Heat-bath dynamics of sequences of 4 letters with forbidden neighbours

Each site of an infinite chain holds one of a, b, c, d. There may be no string bb, cb, cc, da, dc or dd. All allowed configurations have equal weight. At rate 1 each site is redrawn given all the others. Bound the generator's gap Δ in equilibrium.

All bounds are rounded outwards (lower ones down, upper ones up). The percentage width comes from the printed bounds, as does the percentage after “at least”, which is rounded down.

Minus the generator is H = Σhᵢ, with projectors hᵢ = 1 − (conditional average over site i). In each context, with a dot for that site, the odds of a:b:c:d are
1:1:1:0 in a·a a·d
1:0:0:1 in a·b b·b c·b
1:1:0:0 in a·c
1:0:1:0 in b·a b·d
Elsewhere its value is forced.
The moves connect all fillings of 3 or more sites, so only constants are invariant.

H² is H plus anticommutators, and only nearby ones can be negative. They obey {hᵢ,hⱼ} ≥ −c(hᵢ + hⱼ), with c the largest canonical correlation below 1 between the two sites, given the rest. The leading cases, one for each nonzero value:
context | joint weights | c²
a··a | [[1,1,1,0], [1,0,1,0], [1,0,0,0], [0,1,0,0]] | 36x² − 25x + 3 = 0, x = (25 + √193)/72
a··c | [[1,1,0,0], [1,0,0,0], [1,0,0,0], [0,1,0,0]] | 7/12
b··a | [[1,1,1,0], [0,0,0,0], [1,0,0,0], [0,1,0,0]] | (6x − 1)(2x − 1) = 0, x = 1/2
c··a | [[1,1,1,0], [0,0,0,0], [0,0,0,0], [0,1,0,0]] | 1/3
c··c | [[1,1,0,0], [0,0,0,0], [0,0,0,0], [0,1,0,0]] | 1²/(2·1·1·2) = 1/4
So c ≤ 0.764: H² ≥ (1 − 2c)H has coefficient −0.528 and fails.

The transfer matrix on a, b, c, d is [[1,1,1,1], [1,0,1,1], [1,0,0,1], [0,1,0,0]]. From x(x³ − x² − 3x − 2) = 0 its top eigenvalue is 2.512, with left vector (1, 0.7963, 0.7152, 1) and right (1, 0.7152, 0.5115, 0.2848). Unrounded, these give P(aa) = 0.179, P(ab) = 0.128, P(ac) = 0.092, P(ad) = 0.051, P(ba) = 0.143, P(bc) = 0.073, P(bd) = 0.041, P(ca) = 0.128, P(cd) = 0.037, P(db) = 0.128.

Upper bounds. A test function Σₓe^(ikx)uₓ gives Δ ≤ f/S, its Dirichlet form over its variance, per site. Below, [w] is 1 where the string w occurs and 0 elsewhere. For u = [b] − [d] at k = π, f sums probability × rate × |change|² over one direction of each move that contributes: (d→a) 0.1283 × 1/2 × 1; a(b→a)a 0.07140 × 1/3 × 1; a(b→a)c 0.03653 × 1/2 × 1; a(b→a)d 0.02033 × 1/3 × 1; a(c→b) 0.09174 × 1/3 × 1. S is the Fourier sum of the covariances at all distances, and both come from unrounded values. The best few distinct bounds from each length of string, with k the best multiple of π/2 or π/3 for each u:
u | mean | covariance at distance 0, 1, … | k | S | f | Δ ≤
[b] | 0.257 | 0.191, −0.0658, 0.0155 | π | 0.34988 | 0.079423 | 0.228
[d] | 0.128 | 0.112, −0.0165, 0.00388 | π | 0.1516 | 0.06413 | 0.424
[a] − [b] | 0.194 | 0.669, −0.129, 0.0421 | π | 1.026 | 0.3572 | 0.349
[b] − [d] | 0.128 | 0.368, −0.185, 0.0528 | π | 0.8514 | 0.1436 | 0.169
[ba] | 0.143 | 0.122, −0.0204, 0.00225 | π | 0.17564 | 0.10446 | 0.595
[db] | 0.128 | 0.112, −0.0165, 0.00388 | π | 0.1516 | 0.06413 | 0.424
Optimizing u on 2, 3, 4, 5 sites (6, 15, 38, 95 parameters, 0.06 s) gives Δ ≤ 0.1421, 0.13480, 0.13444, 0.13441 at k = π.

Lower bounds. Let εₘ be the least nonzero level of m consecutive terms with the worst fixed boundary. Terms more than 1 apart commute, so their products are ≥ 0, and ‖h‖ ≤ 1. Squaring the block and adding its translates, as Knabe did, then gives Δ ≥ (mεₘ − 1)/(m − 1), which no length below makes positive. Gosset and Mozgunov's weights j(m + 1 − j) on the terms give (28/27)(ε₆ − 3/28) at m = 6. A semidefinite program also finds a γ for which H² − γH splits into positive m-term pieces and positive distant products, so Δ ≥ γ.
m | largest matrix | εₘ ≥ | that boundary | Gosset–Mozgunov | unknowns in the program | γ | seconds
2 | 7 | 0.2362 | a…c | none | 12 | fails (≈ −0.099) | 0.03
3 | 18 | 0.1603 | b…c | none | 118 | 0.117 | 0.09
4 | 45 | 0.1531 | b…a | none | 859 | 0.1327 | 0.4
5 | 113 | 0.1460 | b…a | 0.00343 | 5708 | 0.13417 | 33
6 | 284 | 0.1414 | b…a | 0.0355 | – | not run | 0.2

So 0.13417 ≤ Δ ≤ 0.13441, a width of 0.18% of the upper bound. The level ε₆ exceeds Δ by at least 5.2%.